Bounds on He₅H⁹⁺ (centred pentagon, R = 1.25 bohr) carried over from other molecules

Two electrons move in the continuum around fixed nuclei: He(1), He(2), He(3), He(4) and He(5) go round a regular pentagon, at a distance R from H at its centre, where R = 1.25. In atomic units Ĥ = h₁ + h₂ + 1/r₁₂, with h = −∇²/2 − 1/r_H − 2/r_He(1) − 2/r_He(2) − 2/r_He(3) − 2/r_He(4) − 2/r_He(5). Energies omit the nuclear repulsion, 5·2/1.25 + 5·4/1.4695 + 5·4/2.3776 ≈ 30.022. The point group is D5h, with H at (0, 0, 0) and He(1) at (1.25, 0, 0) and the others placed by symmetry. How well do certified results for other charges and sizes bound the energy E of its lowest singlet and triplet, with no new integral?

Bounds are rounded outwards (lower ones down, upper ones up), with L/κ and its weighted sum rounded down and the cost of missing charge up. Percentages come from the printed numbers.

Let another molecule have the certified lower bound L, and fit on some of these centres when enlarged κ times. Scaling gives κT − ΣZ/r + 1/r₁₂ ≥ L/κ with its charges Z, where T is the kinetic energy. Averaging over equivalent placings shares those charges out. From a library of solved molecules of comparable charge and size, a linear program picks some, with weights w that use no more repulsion than Ĥ has (Σw ≤ 1), and leave a share t = 1 − Σwκ ≥ 0 of T. If charges totalling z are missing once w is rounded down, they and tT are bounded like a hydrogenic atom, which costs z²/t for singlets and 5z²/(8t) for triplets. Then E is at least Σ wL/κ less that cost. Each row names a molecule, its charges and the centres that it is put on, and κ is the first two centres' distance here over that in the molecule (rounded up if irrational). The linear program is run with molecules of up to two, five and then six centres, and a run is left out if it closes under a tenth of the remaining gap to the direct upper bound below.

singlets of diatomics | L | κ | Z at H | Z at He(1) | L/κ | w
Be₂⁶⁺ (4, 4) on He(1), He(2) | −18.805 | 1.469463/2.5 ≈ 0.58779 | 0 | 1.6 | −31.993 | 0.457
C₂¹⁰⁺ (6, 6) on H, He(1) | −44.857 | 1.25/1.25 = 1 | 6 | 1.2 | −44.857 | 0.166
F₂¹⁶⁺ (9, 9) on He(1), He(3) | −94.620 | 2.377641/1.25 ≈ 1.90212 | 0 | 3.6 | −49.745 | 0.296
weighted sum |  | 0.99764755 | 0.996 | 1.996 | −36.7916 | 0.919

With z = 0.004 + 5·0.004 and t = 0.00235245, E ≥ −36.7916 − 0.2449 = −37.0365.

singlets of up to six centres | L | κ | Z at H | Z at He(1) | L/κ | w
He₆¹⁰⁺ (2, 2, 2, 2, 2, 2) on H, He(1), He(2), He(3), He(4), He(5) | −18.981 | 1.25/1.25 = 1 | 2 | 2 | −18.981 | 1
weighted sum |  | 1 | 2 | 2 | −18.9810 | 1

No charge is missing (and a surplus only lowers the bound), so E ≥ −18.9810. From above, the library's best singlet trial function for this shape, that of He₆¹⁰⁺ (2, 2, 2, 2, 2, 2) on H, He(1), He(2), He(3), He(4), He(5), with κ = 1, has T ≤ 3.990, 1/r₁₂ ≤ 1.064 and Σ1/r ≥ 3.587 at H and 1.685 at He(1)/He(2)/He(3)/He(4)/He(5), so E ≤ 3.990 + (1.064 − 3.587 − 10·1.685) ≤ −15.383.

triplets of diatomics | L | κ | Z at H | Z at He(1) | L/κ | w
C₂¹⁰⁺ (6, 6) on H, He(1) | −44.837 | 1.25/1.25 = 1 | 6 | 1.2 | −44.837 | 0.166
C₂¹⁰⁺ (6, 6) on He(1), He(2) | −43.352 | 1.469463/1.5 ≈ 0.97965 | 0 | 2.4 | −44.253 | 0.489
N₂¹²⁺ (7, 7) on He(1), He(3) | −57.681 | 2.377641/1.5 ≈ 1.5851 | 0 | 2.8 | −36.390 | 0.222
weighted sum |  | 0.99694105 | 0.996 | 1.9944 | −37.1613 | 0.877

With z = 0.004 + 5·0.0056 and t = 0.00305895, E ≥ −37.1613 − 0.2093 = −37.3706.

triplets of up to five centres | L | κ | Z at H | Z at He(1) | L/κ | w
Be₂⁶⁺ (4, 4) on H, He(1) | −18.805 | 1.25/2.5 = 0.5 | 4 | 0.8 | −37.610 | 0.25
F₂¹⁶⁺ (9, 9) on He(1), He(2) | −94.619 | 1.469463/1.25 ≈ 1.17558 | 0 | 3.6 | −80.488 | 0.194
He₅⁸⁺ (2, 2, 2, 2, 2) on He(1), He(2), He(3), He(4), He(5) | −14.732 | 1.469463/1.25 ≈ 1.17558 | 0 | 2 | −12.532 | 0.549
weighted sum |  | 0.99845594 | 1 | 1.9964 | −31.8973 | 0.993

With z = 5·0.0036 and t = 0.00154406, E ≥ −31.8973 − 0.1312 = −32.0285.

triplets of up to six centres | L | κ | Z at H | Z at He(1) | L/κ | w
He₆¹⁰⁺ (2, 2, 2, 2, 2, 2) on H, He(1), He(2), He(3), He(4), He(5) | −17.649 | 1.25/1.25 = 1 | 2 | 2 | −17.649 | 1
weighted sum |  | 1 | 2 | 2 | −17.6490 | 1

No charge is missing (and a surplus only lowers the bound), so E ≥ −17.6490. From above, the library's best triplet trial function for this shape, that of He₆¹⁰⁺ (2, 2, 2, 2, 2, 2) on H, He(1), He(2), He(3), He(4), He(5), with κ = 1, has T ≤ 4.775, 1/r₁₂ ≤ 0.695 and Σ1/r ≥ 2.819 at H and 1.747 at He(1)/He(2)/He(3)/He(4)/He(5), so E ≤ 4.775 + (0.695 − 2.819 − 10·1.747) ≤ −14.819.

Solving this system directly shows the losses. In brackets is each bound's distance from the direct upper bound, relative to the ionization energy (the ion's ground energy, from a separate trial function, less this level's upper bound: −8.423 + 15.969 = 7.546 for ¹A₁′, −8.423 + 15.184 = 6.761 for ³E₁′):

spin | direct enclosure | direct, without electron repulsion | carried lower bounds | carried upper bound
singlet | [−15.970207, −15.969504] | −16.848 (12%) | −37.0365 (279%), −18.9810 (40%) | −15.383 (7.8%)
triplet | [−15.18607, −15.18467] | −15.790 (9.0%) | −37.3706 (328%), −32.0285 (249%), −17.6490 (36%) | −14.819 (5.4%)